Ising model on the Shastry–Sutherland lattice, with J₁, J₂, J₄, J₅, J₆ and J₈

The infinite Shastry–Sutherland lattice has sites (1,−2), (−2,−1), (2,1), (−1,2), repeated with periods (6,0) and (0,6), with metric R² = x² + y². Each site has a spin σ = ±1, and H = Σ J σᵢσⱼ, counting each pair once, with couplings labelled by symmetry class.

class | R² | example | pairs per site
1 | 8 | (4,−1) to (2,1) | 1/2
2 | 10 | (2,1) to (−1,2) | 2
4 | 32 | (1,−2) to (5,2) | 1/2
5 | 34 | (1,−2) to (−4,1) | 2
6 | 36 | (−4,1) to (2,1) | 2
8 | 68 | (4,−1) to (−4,1) | 1

Bound the ground-state energy per site, E₀, for (J₁, J₂, J₄, J₅, J₆, J₈) = (8, −4, 2, 2, −1, −1), (3, 2, −1, −2, 1, 1), (3, −1, −1, 1, 1, 1) and (6, −3, −2, 1, 1, −1).

With spatial averages C = ⟨σᵢσⱼ⟩, the energy per site is E = (1/2)J₁C₁ + 2J₂C₂ + (1/2)J₄C₄ + 2J₅C₅ + 2J₆C₆ + J₈C₈. An inequality that holds in every state of a small cluster can be averaged over all the cluster's symmetry images. That makes it a linear constraint on these moments in any configuration, periodic or not. Below, a, b, c, … are the values on a cluster's sites, in order, and brackets give the classes of their pairs. Each step adds a constraint that the last optimum violates, and minimizes E again. The steps were picked from a wider search, with the final certificate known.

For (8, −4, 2, 2, −1, −1), E = 4C₁ − 8C₂ + C₄ + 4C₅ − 2C₆ − C₈. Term by term, E ≥ −20 at the moments (C₁, C₂, C₄, C₅, C₆, C₈) = (−1, 1, −1, −1, 1, 1).
On the triangle a (2,1), b (−1,2), c (1,4) [bc in class 1; ab, ac in 2], ⟨(b+c−a)²⟩ = 3 + 2C₁ − 4C₂ ≥ 1, as the sum is odd, so L₁ = 1 + C₁ − 2C₂ ≥ 0. It was −2 at the last optimum; now linear programming gives E ≥ −12 at (−1, 0, −1, −1, 1, 1).
On the triangle a (−4,1), b (2,1), c (1,4) [bc in 2; ac in 5; ab in 6], (a−b+c)² ≥ 1 gives L₂ = 1 − C₂ + C₅ − C₆ ≥ 0. It was −1; now E ≥ −10 at (−1, 0, −1, −1, 0, 1).
On (4,−1), (−1,2), (1,4) [bc in 1; ab, ac in 5], (a+b+c)² ≥ 1 gives L₃ = 1 + C₁ + 2C₅ ≥ 0. It was −2; now E ≥ −8 at (−1, 0, −1, 0, 1, 1).
On (4,−1), (−4,1), (2,1) [ac in 1; bc in 6; ab in 8], (a−b+c)² ≥ 1 gives L₄ = 1 + C₁ − C₆ − C₈ ≥ 0. It was −2, but (0, 1/2, −1, −1/2, 0, 1) still reaches −8.
On (1,−2), (2,1), (5,2) [ab, bc in 2; ac in 4], (a−b+c)² ≥ 1 gives L₅ = 1 − 2C₂ + C₄ ≥ 0. It was −1; now E ≥ −7 at (0, 1/2, 0, −1/2, 0, 1).
On (−1,−4), (2,1), (1,4) [bc in 2; ab in 5; ac in 8], (a+b−c)² ≥ 1 gives L₆ = 1 − C₂ + C₅ − C₈ ≥ 0. It was −1; now E ≥ −20/3 at (−1/3, 1/3, −1/3, −1/3, 1/3, 1/3).
The certificate is E + 20/3 = (13/6)L₁ + (4/3)L₂ + (7/6)L₃ + (2/3)L₄ + L₅ + (1/3)L₆, in which no term is negative. From above, a search of periodic cells suggests σ = +1 only where y ≡ 1, 2 mod 9 (12-site cell). Per cell 4 of 6, 8 of 24, 4 of 6, 16 of 24, 8 of 24 and 4 of 12 pairs are antiparallel, which matches the optimum, so E₀ = −20/3.
Relative to the ordering energy (a uniformly random configuration’s energy minus this one’s), 20/3, the gap went 200%, 80%, 50%, 20%, 20%, 5.0%, 0, and dropping one constraint reopens it to 65% (L₁), 20% (L₂), 35% (L₃), 20% (L₄), 10% (L₅) or 5.0% (L₆). The simpler choice of σ = −1 only where x ≡ 2 mod 3 (4-site cell) has moments (−1, 0, −1, 0, 1, −1), so the certificate's nonzero term is L₆ = 2, and it lies (1/3)·2 = 2/3 above the lower bound.

For (3, 2, −1, −2, 1, 1), E = (3/2)C₁ + 4C₂ − (1/2)C₄ − 4C₅ + 2C₆ + C₈. With L₁ to L₆, E ≥ −13 at (−1, −1, 1, 1, −1, −1).
On (1,−2), (−4,1), (1,4) [ab, bc in 5; ac in 6], (a−b+c)² ≥ 1 gives L₇ = 1 − 2C₅ + C₆ ≥ 0. It was −2; now E ≥ −9 at (−1, −1, 1, 1, 1, −1).
On the sites of L₁, (a+b+c)² ≥ 1 gives L₈ = 1 + C₁ + 2C₂ ≥ 0. It was −2; now E ≥ −6 at (1, −1, 1, 1, 1, −1).
On the sites of L₂, (b+c−a)² ≥ 1 gives L₉ = 1 + C₂ − C₅ − C₆ ≥ 0. It was −2, but (1, −1, 1, 1/3, −1/3, −1) still reaches −6.
On (1,−2), (2,1), (1,4) [ab, bc in 2; ac in 6], (a+b+c)² ≥ 1 gives L₁₀ = 1 + 2C₂ + C₆ ≥ 0. It was −4/3; now E ≥ −11/2 at (0, −1/2, 1, 1/2, 0, −1).
On (4,−1), (−4,1), (1,4) [ac, bc in 5; ab in 8], (a+b−c)² ≥ 1 gives L₁₁ = 1 − 2C₅ + C₈ ≥ 0. It was −1; now E ≥ −5 at (−1, 0, 1, 0, −1, −1).
On the sites of L₄, (a+b+c)² ≥ 1 gives L₁₂ = 1 + C₁ + C₆ + C₈ ≥ 0. It was −2; now E ≥ −14/3 at (−1/3, −1/3, 1, 1/3, −1/3, −1/3).
On a (−1,−4), b (4,−1), c (−4,1), d (2,1), e (1,4) [bd in 1; de in 2; ab, ac, ad, be, ce in 5; cd in 6; ae, bc in 8], ⟨(b+c+d−a−e)²⟩ = 5 + 2C₁ − 2C₂ − 10C₅ + 2C₆ + 4C₈ ≥ 1, so L₁₃ = 2 + C₁ − C₂ − 5C₅ + C₆ + 2C₈ ≥ 0. It was −2/3; now E ≥ −9/2 at (0, −1/2, 1, 1/2, 0, 0).
The certificate is E + 9/2 = (7/8)L₇ + (5/4)L₈ + (7/8)L₁₀ + (1/2)L₁₁ + (1/4)L₁₃ + (1/2)(1 − C₄). Take σ = −1 only where x − y ≡ 1, 3 mod 8 (16-site cell). Per cell 4 of 8, 24 of 32, 0 of 8, 8 of 32, 16 of 32 and 8 of 16 pairs are antiparallel, which matches the optimum, so E₀ = −9/2.
Relative to the ordering energy, 9/2, the gap went 189%, 100%, 33%, 33%, 22%, 11%, 3.7%, 0, and dropping one constraint reopens it to 11% (L₇), 17% (L₈), 33% (L₁₀) or 3.7% (L₁₃). Dropping just L₁₁ costs nothing. For general couplings the multipliers are (2J₂ − J₁ − 10J₅ − 4J₆ − 10J₈)/8 on L₇, (J₁ + 2J₂ − 2J₅ − 4J₆ − 2J₈)/4 on L₈, (2J₂ + 6J₅ + 12J₆ + 6J₈ − J₁)/8 on L₁₀, (2J₂ − J₁ − 2J₅ − 4J₆)/2 on L₁₁, (J₁ − 2J₂ + 2J₅ + 4J₆ + 2J₈)/4 on L₁₃ and −J₄/2 on (1 − C₄). Varying J₅ alone, the proof holds for −5/2 ≤ J₅ ≤ −3/2.

For (3, −1, −1, 1, 1, 1), E = (3/2)C₁ − 2C₂ − (1/2)C₄ + 2C₅ + 2C₆ + C₈. With L₁ to L₁₃, E ≥ −6 at (1, 1, 1, −1, −1, −1).
On the sites of L₁₀, (a−b+c)² ≥ 1 gives L₁₄ = 1 − 2C₂ + C₆ ≥ 0. It was −2; now E ≥ −4 at (1, 0, 1, −1, −1, −1).
On the sites of L₇, (a+b+c)² ≥ 1 gives L₁₅ = 1 + 2C₅ + C₆ ≥ 0. It was −2; now E ≥ −7/2 at (0, 1/2, 1, −1/2, 0, −1).
On the sites of L₁₁, (a+b+c)² ≥ 1 gives L₁₆ = 1 + 2C₅ + C₈ ≥ 0. It was −1; now E ≥ −10/3 at (−1/3, 1/3, 1, −1/3, −1/3, −1/3).
On the sites of L₁₃, ⟨(a+b+c+d+e)²⟩ = 5 + 2C₁ + 2C₂ + 10C₅ + 2C₆ + 4C₈ ≥ 1, so L₁₇ = 2 + C₁ + C₂ + 5C₅ + C₆ + 2C₈ ≥ 0. It was −2/3; now E ≥ −13/4 at (−1/2, 1/4, 1, −1/4, −1/2, 0).
On a (−2,−1), b (2,−5), c (2,1), d (−4,1) [da in 1; ab in 4; bc, cd in 6], one of a = b, b ≠ c, c ≠ d, d ≠ a must fail. Their failure rates obey (1 − C₄)/2 + 2(1 + C₆)/2 + (1 + C₁)/2 ≥ 1, or L₁₈ = 2 + C₁ − C₄ + 2C₆ ≥ 0. It was −1/2; now E ≥ −46/15 at (−1/3, 1/3, 1, −1/5, −1/3, −1/3).
On (1,−2), (−1,2), (5,2) [ab in a further class 3, with R² = 20; ac in 4; bc in 6], (b+c−a)² ≥ 1 gives 1 − C₄ + C₆ − C₃ ≥ 0. On a (−1,−4), b (1,−2), c (2,1), d (−1,2), e (1,4) [ab, de in 1; bc, cd, ce in 2; bd in 3; ac in 5; ad, be in 6; ae in 8], ⟨(a+b−c+d+e)²⟩ = 5 + 4C₁ − 6C₂ − 2C₅ + 4C₆ + 2C₈ + 2C₃ ≥ 1, so 2 + 2C₁ − 3C₂ − C₅ + 2C₆ + C₈ + C₃ ≥ 0. Adding these two cancels C₃ and leaves L₁₉ = 3 + 2C₁ − 3C₂ − C₄ − C₅ + 3C₆ + C₈ ≥ 0. It was −4/5; now E ≥ −23/8 at (−1/4, 3/8, 1, −3/8, −1/4, 0).
On (1,−2), (−1,2), (5,2) [ab in 3; ac in 4; bc in 6], (b+c−a)² ≥ 1 gives 1 − C₄ + C₆ − C₃ ≥ 0. On a (1,−2), b (−2,−1), c (2,1), d (−1,2), e (1,4) [de in 1; ab, ac, bd, cd, ce in 2; ad, bc in 3; be in 5; ae in 6], ⟨(a−b−c+d+e)²⟩ = 5 + 2C₁ − 10C₂ − 2C₅ + 2C₆ + 4C₃ ≥ 1, so 2 + C₁ − 5C₂ − C₅ + C₆ + 2C₃ ≥ 0. Adding these two with weights 2 and 1 cancels C₃ and leaves L₂₀ = 4 + C₁ − 5C₂ − 2C₄ − C₅ + 3C₆ ≥ 0. It was −1/2; now E ≥ −17/6 at (−1/3, 1/3, 2/3, −1/3, −1/3, 0).
The certificate is E + 17/6 = (1/24)L₁ + (3/8)L₃ + (5/12)L₁₄ + (1/3)L₁₇ + (1/3)L₁₉ + (1/12)L₂₀. Take σ = −1 only where 8x − y ≡ 2, 3, 8, 10, 15, 20, 26, 28, 33 mod 36 (24-site cell). Per cell 8 of 12, 16 of 48, 2 of 12, 32 of 48, 32 of 48 and 12 of 24 pairs are antiparallel, which matches the optimum, so E₀ = −17/6.
Relative to the ordering energy, 17/6, the gap went 112%, 41%, 24%, 18%, 15%, 8.2%, 1.5%, 0, and dropping one constraint reopens it to 0.84% (L₁), 0.84% (L₁₄), 5.9% (L₁₇), 5.9% (L₁₉) or 1.5% (L₂₀). Dropping just L₃ costs nothing. As C₄ = 2/3 − (1/12)L₁ + (1/4)L₃ + (7/6)L₁₄ − (1/6)L₁₇ + (1/3)L₁₉ − (2/3)L₂₀, any configuration within ε of E₀ has 2/3 − 8ε ≤ C₄ ≤ 2/3 + (14/5)ε.

For (6, −3, −2, 1, 1, −1), E = 3C₁ − 6C₂ − C₄ + 2C₅ + 2C₆ − C₈. With L₁ to L₂₀, E ≥ −11/2 at (−1/2, 1/4, 1/2, −1/4, −1/2, 1/2).
The certificate is E + 11/2 = (13/8)L₁ + (5/8)L₃ + L₆ + (1/4)L₁₄ + (1/2)L₁₈ + (1/4)L₂₀. Take σ = −1 only where 2x + 3y ≡ 1, 5, 7, 11, 14, 16, 20, 22 mod 24 (16-site cell). Per cell 6 of 8, 12 of 32, 2 of 8, 20 of 32, 24 of 32 and 4 of 16 pairs are antiparallel, which matches the optimum, so E₀ = −11/2.
Relative to the ordering energy, 11/2, dropping one constraint reopens the gap to 14% (L₁), 2.1% (L₃), 9.1% (L₆), 1.3% (L₁₈) or 3.0% (L₂₀). Dropping just L₁₄ costs nothing. For general couplings the multipliers are (7J₁ − 2J₂ + 5J₄ − 14J₅ − 4J₆ − 6J₈)/16 on L₁, (18J₅ + 10J₈ − J₁ − 2J₂ − 3J₄ − 4J₆)/16 on L₃, −J₈ on L₆, (5J₄ + 2J₅ + 12J₆ + 2J₈ − J₁ − 2J₂)/8 on L₁₄, (J₁ + 2J₂ + J₄ − 2J₅ + 4J₆ − 2J₈)/4 on L₁₈ and (2J₅ + 2J₈ − J₁ − 2J₂ − 3J₄ − 4J₆)/8 on L₂₀. Varying J₅ alone, the proof holds for 4/9 ≤ J₅ ≤ 2. Above 2 the structure is beaten by σ = −1 only where 3x + y ≡ 1, 3 mod 8 (16-site cell), with moments (0, 1/2, 1, −1/2, 0, 0).

The searches whose results were kept took 0.7 s.